Partition function of an Ising spin glass on a random cubic graph

Spins σ = ±1 on sites a to p have H = −ΣJσσ′ over 24 bonds.
J = 1: bo, cg, cl, cm, dp, eh, ei, ek, fi, fp, gh, hl, jm, jp
J = −1: ad, an, ao, bj, bn, dl, fg, ik, ko, mn
Bound ln Z at kT = 1.

Bounds are rounded outwards (lower ones down, upper ones up), and the gaps between them come from the printed numbers.

As a trial state, keep only the tree ad, ao, bj, bo, cg, cl, cm, dl, ek, fg, fi, fp, hl, ko, mn. Correlations multiply along it, with t = tanh(1) = 0.7616, so the other bonds' J⟨σσ⟩ are: an via dlcm, t⁵; bn via oadlcm, −t⁷; dp via lcgf, t⁵; eh via koadl, t⁶; ei via koadlcgf, −t⁹; gh via cl, t³; ik via fgcldao, t⁸; jm via boadlc, t⁷; jp via boadlcgf, −t⁹. Gibbs–Bogoliubov adds (t³ + 2t⁵ + t⁶ + t⁸ − 2t⁹)/T to 16 ln 2 + 15 ln cosh(1), so ln Z ≥ 18.687. Retuning the tree's correlations gives 19.862, with bo moving most, to 0.20.

If a random tree contains each bond with probability ρ, then H is the mean of tree models with couplings J/ρ, and convexity bounds ln Z from above. With the two trees
ao, bj, bn, bo, cm, dl, eh, ei, fg, fp, gh, hl, ik, jm, jp
ad, an, bj, bn, bo, cg, cl, dp, eh, ek, fg, fi, ik, ko, mn
equally likely, ln Z ≤ 16 ln 2 + 9 ln cosh(2) + 6 ln cosh(1) ≤ 25.619. Over all 176,016 spanning trees, ρ is the effective resistance: it runs from about 0.55 on ei to about 0.72 on ko. The unrounded values give 25.304.

Any n sites can hold Σρ ≤ n − 1, and within that limit the best ρ evens out |J|/ρ. The densest part is the whole graph, with Σ|J| = 24 for 15 tree bonds. So ln Z ≤ 16 ln 2 + 15 ln cosh(8/5) ≤ 25.293, whatever the signs.

Splitting Z by the relative signs of some spins merges them into one, which feels the sum of their fields. Each line bounds one branch's ln Z with its own best ρ, after any constant ΣJσσ′/T among the merged spins.
e = i: field f + h; 1 + 15 ln 2 + 13 ln cosh(20/13) + ln cosh(1) ≤ 23.406
e = −i: field −f + h + 2k; −1 + 15 ln 2 + ln cosh(2) + 13 ln cosh(21/13) ≤ 23.216
e = i = g: field c + 2h; 1 + 14 ln 2 + ln cosh(2) + 10 ln cosh(3/2) + 2 ln cosh(1) ≤ 21.4511
e = i = −g: field −c + 2f; 1 + 14 ln 2 + ln cosh(2) + 10 ln cosh(3/2) + 2 ln cosh(1) ≤ 21.4511
e = −i = g: field c − 2f + 2h + 2k; −1 + 14 ln 2 + 3 ln cosh(2) + 10 ln cosh(17/10) ≤ 23.0759
e = −i = −g: field −c + 2k; −1 + 14 ln 2 + ln cosh(2) + 10 ln cosh(3/2) + 2 ln cosh(1) ≤ 19.4511
e = i = g = l: field 2c − d + 3h; 1 + 13 ln 2 + ln cosh(3) + ln cosh(2) + 8 ln cosh(3/2) + 2 ln cosh(1) ≤ 21.357
e = i = g = −l: field d + h; 1 + 13 ln 2 + 7 ln cosh(10/7) + 5 ln cosh(1) ≤ 17.719
e = i = −g = l: field −d + 2f + h; 1 + 13 ln 2 + ln cosh(2) + 8 ln cosh(3/2) + 3 ln cosh(1) ≤ 19.481
e = i = −g = −l: field −2c + d + 2f − h; 1 + 13 ln 2 + 2 ln cosh(2) + 8 ln cosh(13/8) + 2 ln cosh(1) ≤ 21.288
e = −i = g = l: field 2c − d − 2f + 3h + 2k; −1 + 13 ln 2 + ln cosh(3) + 3 ln cosh(2) + 8 ln cosh(7/4) ≤ 22.989
e = −i = g = −l: field d − 2f + h + 2k; −1 + 13 ln 2 + 2 ln cosh(2) + 8 ln cosh(13/8) + 2 ln cosh(1) ≤ 19.288
e = −i = −g = l: field −d + h + 2k; −1 + 13 ln 2 + ln cosh(2) + 8 ln cosh(3/2) + 3 ln cosh(1) ≤ 17.481
e = −i = −g = −l: field −2c + d − h + 2k; −1 + 13 ln 2 + 2 ln cosh(2) + 8 ln cosh(13/8) + 2 ln cosh(1) ≤ 19.288
The table sums Z over these branches and those of further splits, giving each its own retuned tree for the lower bound. The spins are picked greedily for the upper bound, in an untimed search. Gaps are relative to ln Z − 16 ln 2, which by enumeration is 9.375.
spins merged | ln Z ≥ | ln Z ≤ | gap | time
ei | 19.945 | 24.009 | 43% | 0.2 s
eig | 19.983 | 23.427 | 37% | 0.2 s
eigl | 20.038 | 23.372 | 36% | 0.4 s
eiglp | 20.155 | 23.294 | 33% | 0.6 s
eiglpm | 20.271 | 22.182 | 20% | 1 s
eiglpmb | 20.426 | 21.694 | 14% | 2 s
eiglpmba | 20.464 | 20.543 | 0.84% | 1 s

Of one ring of 3 bonds, that one is frustrated; of three rings of 4 bonds, anbo and bjmn are frustrated. Enumeration gives the levels −18 (×4), −16 (×28), −14 (×120), −12 (×458), … and ln Z = 20.465. Bethe's choice ρ = 1 gives 21.501, which the bounds already show to be too high. At other temperatures, without branching, ln Z is bounded as follows.
T | tree ≥ | exact | reweighted ≤
4 | 11.55 | 11.81 | 12.26
2 | 13.00 | 13.82 | 15.46
1/2 | 37.44 | 37.52 | 48.72
1/4 | 73.38 | 73.39 | 96.70